Certifying the spin gap of a C₁₀H₁₀ hydrocarbon with one pentagon in the Pariser–Parr–Pople model

The molecule is C₁₀H₁₀, with the SMILES C=CC(C=C)=C1C=CC=C1. Its 10 carbons, numbered in that order, have one π orbital each, and the 10 bonds are 1–2–3–4–5, 6–7–8–9–10, 3–6 and 6–10. The Hamiltonian is H = −t Σ hᵢⱼ + U Σ nᵢ↑nᵢ↓ + Σ Vᵢⱼ(nᵢ − 1)(nⱼ − 1), where hᵢⱼ = Σσ (c†ᵢσ cⱼσ + h.c.) hops along a bond. Here t = 2.4 eV and U = 11.13 eV. The geometry is idealized as flat, with bonds of 1.4 Å, regular rings, radial bonds from the rings and 120° angles in the chains; 1–2–3–6, 6–3–4–5 and 2–3–6–7 are trans. The last sum has each pair of atoms once. At r Å apart, Vᵢⱼ is the Mataga–Nishimoto form U/(1 + Ur/14.4) rounded to 0.01 eV, which at the shortest distances gives 5.35 eV at 1.40 Å, 4.05 eV at 2.265 Å and 3.87 eV at 2.425 Å.

For 10 π electrons in this finite lattice model, E(S) is the lowest energy with total spin S. Which spin lies lowest, and by how much?

Bounds are rounded outwards (lower ones down, upper ones up). Gaps and percentages come from the rounded numbers.

The Hückel levels are −5.4029, −4.0475, −2.4000, −1.7386, −1.4833, 0.2914, 2.4000, 3.3508, 3.8833 and 5.1469 eV, so 10 free electrons close a shell below a gap of 1.7747 eV. Atom by atom, the frontier orbitals are (0, 0, 0, 0, 0, 0, 0.60, 0.37, −0.37, −0.60) at −1.4833 eV and (0.50, −0.06, −0.50, −0.06, 0.50, 0.18, 0.24, −0.21, −0.21, 0.24) at 0.2914 eV. The odd ring on atoms 6, 7, 8, 9 and 10 puts the graph outside Lieb's theorem. The table has the first four of the six possible spins.

S | multiplets | free electrons | E(S) ≤ (Lanczos vector)
0 | 19,404 | −30.14 | −17.807
1 | 29,700 | −28.37 | −17.004
2 | 12,375 | −24.23 | −14.055
3 | 1,925 | −18.48 | −10.772

The trial states suggest Δ = E(1) − E(0) ≈ 0.803 eV, but a positive lower bound on Δ needs a lower bound on E(1) above −17.807 eV. We minimize ⟨H⟩ over moments for which ⟨A†B⟩ is a positive semidefinite matrix, and verify the dual solution in interval arithmetic. The sector enters as ⟨A†Z⟩ = 0 for Z = Σnᵢ − 10 and the total Sᶻ − S and S⁺, which annihilate a multiplet's top state. Moments are averaged over the symmetry (1↔5, 2↔4, 7↔10, 8↔9). Rung 0 draws A and B from 1, cᵢσ, nᵢ, nᵢ↑nᵢ↓, cᵢ↑cᵢ↓ and the spins Sᵢ, and each later rung adds a family, all together with adjoints, spin-rotated images and i ↔ j.

rung | added | moments | seconds | E(0) ≥ | E(1) ≥ | Δ ≥ | Δ ≤
0 | – | 183 and 331 | 0.4 | −29.494 | −28.249 | −10.442 | 12.490
1 | nᵢ↓cᵢ↑ on the 10 atoms | 254 and 473 | 0.5 | −21.018 | −19.937 | −2.130 | 4.014
2 | c†ᵢσ cⱼσ′ and cᵢσ cⱼσ′ on the 10 bonds | 544 and 1237 | 3.8 | −19.660 | −18.382 | −0.575 | 2.656
3 | Sᶻᵢcⱼ↑ + S⁻ᵢcⱼ↓ on the 10 bonds | 774 and 1697 | 6.1 | −18.789 | −17.865 | −0.058 | 1.785
4 | nᵢcⱼ↑ on the 10 bonds | 1141 and 2443 | 16 | −18.607 | −17.711 | 0.096 | 1.603
5 | c†ⱼ↓cᵢ↑cᵢ↓ on the 10 bonds | 1640 and 3441 | 35 | −18.477 | −17.582 | 0.225 | 1.473

Rung 4 is the first to prove Δ > 0, and the last bracket is 155% as wide as the expected gap. For the other spins, rung 1 without the condition on S⁺ gives E(S) ≥ −17.140 eV for all S ≥ 2. So the ground state is a singlet, and these bounds put every other spin at least 0.225 eV higher. The differences of each rung's two lower bounds, 1.081, 1.278, 0.924, 0.896 and 0.895 eV from rung 1 on, are only estimates. At rung 3, a rotation-invariant mixture with only ⟨S²⟩ ≥ 2 has 774 moments and gives E(1) ≥ −18.815 eV, a loss of 0.950 eV. Keeping Sᶻ = 1 but dropping the condition on S⁺ gives −17.867 eV, a loss of 0.002 eV.

Some uncertified moments at rung 5, beside the symmetry-averaged trial states', are:

moment | S = 0, optimum | S = 0, trial | S = 1, optimum | S = 1, trial
⟨Sᶻ₁⟩ | 0.000 | 0.000 | 0.192 | 0.189
⟨Sᶻ₂⟩ | 0.000 | 0.000 | −0.033 | −0.082
⟨Sᶻ₃⟩ | 0.000 | 0.000 | 0.155 | 0.210
⟨Sᶻ₆⟩ | 0.000 | 0.000 | 0.021 | −0.104
⟨Sᶻ₇⟩ | 0.000 | 0.000 | 0.166 | 0.286
⟨Sᶻ₈⟩ | 0.000 | 0.000 | 0.087 | 0.054
⟨h₁₂⟩ | 1.480 | 1.565 | 1.354 | 1.460
⟨h₂₃⟩ | 0.878 | 0.762 | 0.953 | 0.901
⟨h₃₆⟩ | 1.090 | 1.258 | 0.840 | 0.808
⟨h₆₇⟩ | 0.879 | 0.724 | 1.007 | 1.073
⟨h₇₈⟩ | 1.300 | 1.491 | 0.965 | 0.680
⟨h₈₉⟩ | 0.938 | 0.734 | 1.167 | 1.498
electrons per orbital at −2.4000 | 1.841 | 1.856 | 1.805 | 1.842
electrons per orbital at −1.7386 | 1.663 | 1.605 | 1.570 | 1.820
electrons per orbital at −1.4833 | 1.660 | 1.840 | 1.303 | 1.013
electrons per orbital at 0.2914 | 0.547 | 0.423 | 0.950 | 1.006

For the plain Hubbard model on the same graph, in units of t, the first rungs give these lower bounds on Δ.

model | E(0) ≤ | E(1) ≤ | difference | rung 1 | rung 2 | rung 3 | rung 4
Hubbard, U = 1t | −10.209 | −9.638 | 0.571 | 0.389 | 0.422 | 0.492 | 0.512
Hubbard, U = 2t | −8.267 | −7.843 | 0.424 | −0.077 | 0.033 | 0.217 | 0.249
Hubbard, U = 4t | −5.606 | −5.359 | 0.247 | −0.626 | −0.441 | −0.094 | −0.063